Anisotropic intensity-dependent Rabi model with a Stark term and a Kerr term: lowest level of a sector

A doublet (σz = ±1, σ₊ = σ₋† = |↑⟩⟨↓|) couples to an untruncated oscillator a. In units of a's quantum,
H = a†a + σz − 0.5σz a†a + 0.5a†²a² + 0.2(a√(a†a)σ₊ + √(a†a)a†σ₋) + 0.1(√(a†a)a†σ₊ + a√(a†a)σ₋).
Enclose the lowest energy E among the states that H connects to |0,↓⟩ (no quanta).

Bounds are rounded outwards (lower ones down, upper ones up). Gaps, misses and percentage errors come from the printed numbers.

a√(a†a)σ₊ annihilates |0,↓⟩, and √(a†a)a†σ₊ and √(a†a)a†σ₋ alternately generate |0,↓⟩, |1,↑⟩, |2,↓⟩, |3,↑⟩, |4,↓⟩, …. In this chain d(n) = ⟨n|H|n⟩ and β(n) = ⟨n−1|H|n⟩², counting sites from 0.
|2j,↓⟩: d(2j) = 2j − 1 + 0.5(2j) + 0.5(2j)(2j−1) = 2j² + 2j − 1, β(2j) = 0.04(2j)².
|2j+1,↑⟩: d(2j+1) = (2j+1) + 1 − 0.5(2j+1) + 0.5(2j+1)(2j) = 2j² + 2j + 1.5, β(2j+1) = 0.01(2j+1)².
Thus d = −1, 1.5, 3, 5.5, 11, 13.5, 23, 25.5, … and β = 0, 0.01, 0.16, 0.09, 0.64, 0.25, 1.44, 0.49, ….

For any weight q > 0, a link can lower the energy by at most qψ(n)² + (β/q)ψ(n−1)², by a completed square. So H ≥ diag R, with R(n) = d(n) − q(n) − β(n+1)/q(n+1) and q(0) = 0. The weights q(2j) = 2j and q(2j+1) = 2(2j+1) give
R(2j) = 2j² + 2j − 1 − 2j − 0.005(2j+1) = 2j² − 0.01j − 1.005,
R(2j+1) = 2j² + 2j + 1.5 − 2(2j+1) − 0.04(2j+2) = 2j² − 2.08j − 0.58.
So R = −1.005, −0.58, 0.985, −0.66, 6.975, … and E ≥ R(0) = −1.005.

Now keep sites 0 to 3 exact. For the tail, q(2j) = 1.6(2j) and q(2j+1) = 1.6(2j+1) give
R(2j) = 2j² + 2j − 1 − 1.6(2j) − 0.00625(2j+1) = 2j² − 1.2125j − 1.00625,
R(2j+1) = 2j² + 2j + 1.5 − 1.6(2j+1) − 0.025(2j+2) = 2j² − 1.25j − 0.15.
Beyond site 3, R(n) ≥ R(4) = 4.56875 ≥ x = −1.0042, so there the pivots of H − x, eliminated inwards by p(n) = d(n) − x − β(n+1)/p(n+1), are at least q(n). From q(4) = 6.4, rounding down:
p(3): 6.5042 − 0.64/6.4 → 6.4042
p(2): 4.0042 − 0.09/6.4042 → 3.9901
p(1): 2.5042 − 0.16/3.9901 → 2.4641
p(0): 0.0042 − 0.01/2.4641 → 0.0001
All are positive, so E ≥ −1.0042. The state ψ = (50, −2) has Σψ² = 2504 and Σdψ² = −2500 + 6 = −2494, and the links subtract 2(100√0.01) ≥ 20, so ⟨H⟩ ≤ (−2494 − 20)/2504 ≤ −1.0039.

The coupling lowers the level by S = d(0) − E ≈ 0.00406. Each row is a separate certificate, whose pivots keep more digits than the worked ones.
last site kept | lower (pivots) | upper (chain cut there) | gap/S | time
1 | −1.004075 | −1.003993 | 0.020 | 3 ms
2 | −1.00405859 | −1.00405827 | 7.9e-5 | 3 ms
3 | −1.0040585103 | −1.0040585066 | 9.1e-7 | 4 ms

The bound −1.005 misses by 23% of S, of which 78% is ⟨R⟩ − R(0) and 22% the dropped squares. Uncertified, ⟨a†a⟩ ≈ 0.00168 and ⟨σz⟩ ≈ −0.997.

Second-order perturbation theory about site 0 gives −1 − 0.01/2.5 ≈ −1.0040000, which is too high by 1.4% of S. Fourth order adds (0.01/2.5²)(0.01/2.5 − 0.16/4) ≈ −0.0000576, and the sum, −1.0040576, is too high by 0.022% of S. Without the odd links (rotating-wave approximation) the lowest level is the unpaired |0,↓⟩, at −1, which is too high by 100% of S.

With the couplings scaled by λ, new round weights, and the miss and S taken from each row's upper bound:
λ | bound from the least R | E | its miss/S
0.25 | −1.000500 | [−1.000251, −1.000250] | 100%
0.5 | −1.001250 | [−1.001004, −1.001003] | 25%
1.5 | −1.01125 | [−1.00931, −1.00930] | 21%
2 | −1.02000 | [−1.01699, −1.01698] | 18%
3 | −1.0563 | [−1.0415, −1.0414] | 36%